TM gap above band 4 of a rectangular photonic crystal of round rods, with plane group p2gg

Light in the plane of an infinite crystal obeys −∇²E = (2πν)² εE, for the field perpendicular to the plane, where ν is 1 over the vacuum wavelength. The cell is spanned by perpendicular vectors of lengths 1 and 0.8. With centres in fractional coordinates, ε = 9 in discs of radius 0.08 centred at (0.15, 0.6), (0.35, 0.1), (0.65, 0.9) and (0.85, 0.4); and ε = 1 elsewhere. Bound max ν₄(k) and min ν₅(k) over the Brillouin zone.

Bounds, including that on |k|, are rounded outwards (lower ones down, upper ones up). So are the percentages that bound gap/midgap, which come from the printed bounds on ν.

Wave vectors are listed in the reciprocal basis, so exp(2πi G·r) is periodic for integers G = (h, j), and |G|² = h² + 1.5625j². The discs fill f = 4×π×0.08²/0.8 ≈ 0.1005 of the cell. So ε has mean 1.804 and Fourier coefficients 8 × f F S, where F = 2J₁(x)/x at x = 2π|G| × radius, and S is the mean of exp(−2πi G·r) over the centres. These are the first few, with each entry calculated from unrounded values:

G | G² | x | F | S | coefficient
(1, 0) | 1 | 0.50 | 0.969 | 0 | 0
(0, 1) | 1.5625 | 0.63 | 0.951 | 0 | 0
(1, 1) | 2.5625 | 0.80 | 0.921 | −0.476 | −0.352
(2, 0) | 4 | 1.01 | 0.879 | −0.309 | −0.218
(2, 1) | 5.5625 | 1.19 | 0.834 | 0.559 | 0.375
(0, 2) | 6.25 | 1.26 | 0.815 | 0.309 | 0.203
(1, 2) | 7.25 | 1.35 | 0.788 | −0.769 | −0.488

Write [g] for a function's matrix in the kept plane waves. Ritz's method, with [ε], gives upper bounds. By Cauchy–Schwarz, multiplication by a positive g is at least the operator that is [1/g]⁻¹ on those waves and 0 on the rest. Apply that to g = c − ε, with a constant c > 9. The omitted waves then decouple and see ε = c. So replacing [ε] by c − [1/g]⁻¹ gives lower bounds, so long as each omitted wave has |k + G|² ≥ cν².

Symmetry and time reversal leave 1/4 of the zone, a quadrilateral with corners Γ = (0, 0), X = (1/2, 0), Y = (0, 1/2) and S = (1/2, 1/2). There |k| ≤ 0.801, so c = (least omitted |G| − 0.801)²/1.19², rounded down, serves up to ν = 1.19. Where a coarse search puts the edges:

waves | next G² | c | ν₄ at Γ | ν₅ at (0, 3/8) | time
15 | 6.25 | 2.03 | ≤ 0.808, no lower bound | ≤ 1.019, no lower bound | 3 ms
47 | 18.0625 | 8.4 | ≤ 0.763, no lower bound | ≤ 1.003, no lower bound | 4 ms
133 | 55.0625 | 30.9 | [0.7455, 0.7556] | [0.9862, 0.9939] | 28 ms
353 | 140.5625 | 86.3 | [0.7529, 0.7550] | [0.9912, 0.9928] | 0.3 s

With 353 waves, the symmetry points and corners have:

k | vacuum ν² | ν₄ | ν₅
Γ | 0, 1 (×2), 25/16 (×2) | [0.752, 0.755] | [1.045, 1.047]
X | 1/4 (×2), 29/16 (×4) | [0.735, 0.738] | [1.114, 1.117]
Y | 0.39 (×2), 1.39 (×4) | [0.696, 0.699] | [1.008, 1.010]
S | 0.64 (×4), 2.64 (×4) | [0.605, 0.607] | [1.051, 1.053]

The quadratic form is convex in k. So on a triangle, the top Ritz value in the centre's four lowest states is greatest at a corner, and bounds ν₄ from above. Five triangles give ν₄ ≤ 0.8060:

corners | its ν there
Γ, (0, 1/4), (1/4, 1/4) | 0.7833, 0.7370, 0.7493
Γ, X, (1/4, 1/4) | 0.7767, 0.7680, 0.7478
(0, 1/4), Y, (1/4, 1/4) | 0.7392, 0.7255, 0.7370
(1/4, 1/4), Y, S | 0.7410, 0.7547, 0.6354
(1/4, 1/4), X, S | 0.7348, 0.8060, 0.6469

For ν₅, take the lower-bound form, replace it by its tangent in k at the centre, and add a large penalty, of rank four, on its own four lowest states there. The least eigenvalue is then at most ν₅², and concave in k, so it's least at a corner. Five triangles give ν₅ ≥ 0.9484:

corners | its ν there
Γ, (0, 1/4), (1/4, 1/4) | 1.0147, 0.9859, 0.9986
Γ, X, (1/4, 1/4) | 0.9891, 1.0799, 1.0010
(0, 1/4), Y, (1/4, 1/4) | 0.9846, 0.9705, 0.9993
(1/4, 1/4), Y, S | 1.0038, 0.9484, 1.0091
(1/4, 1/4), X, S | 1.0142, 1.0553, 0.9901

Now bisect the worst cell repeatedly, each half keeping its parent's bound if that is better.

triangles | max ν₄ ≤ | min ν₅ ≥ | gap/midgap ≥ | time
2 + 2 | 0.8455 | 0.9166 | 8.0% | 0.2 s
5 + 5 | 0.8060 | 0.9484 | 16.2% | 0.5 s
20 + 20 | 0.7583 | 0.9890 | 26.4% | 1.7 s
80 + 80 | 0.7550 | 0.9908 | 27.0% | 7.6 s

So 0.7550 < ν < 0.9908 has no TM mode. Conversely ν₄ ≥ 0.7529 at Γ and ν₅ ≤ 0.9924 at (0, 11/32), which encloses both edges and limits the ratio to 27.5%. Before rounding, the cutoff's uncertainty in those two levels makes up nearly all of the enclosures' combined width. Those two Ritz states hold 86% and 23% of their electric energy where ε = 9.

TE modes fill this gap: band 2 runs from below 0.462 at X to above 0.87 at Γ and band 3 runs from below 0.76 at S to above 1.138 at X.

With 147 waves and other sizes:

radius | max ν₄ | min ν₅
0.065 | [0.823, 0.844] | [1.024, 1.036]
0.075 | [0.765, 0.783] | [0.997, 1.009]
0.085 | [0.717, 0.733] | [0.964, 0.977]
0.095 | [0.678, 0.693] | [0.922, 0.937]

Raising ε anywhere lowers every frequency, so 0.844 < ν < 0.922 stays free of TM modes even if each radius errs independently by up to 0.015.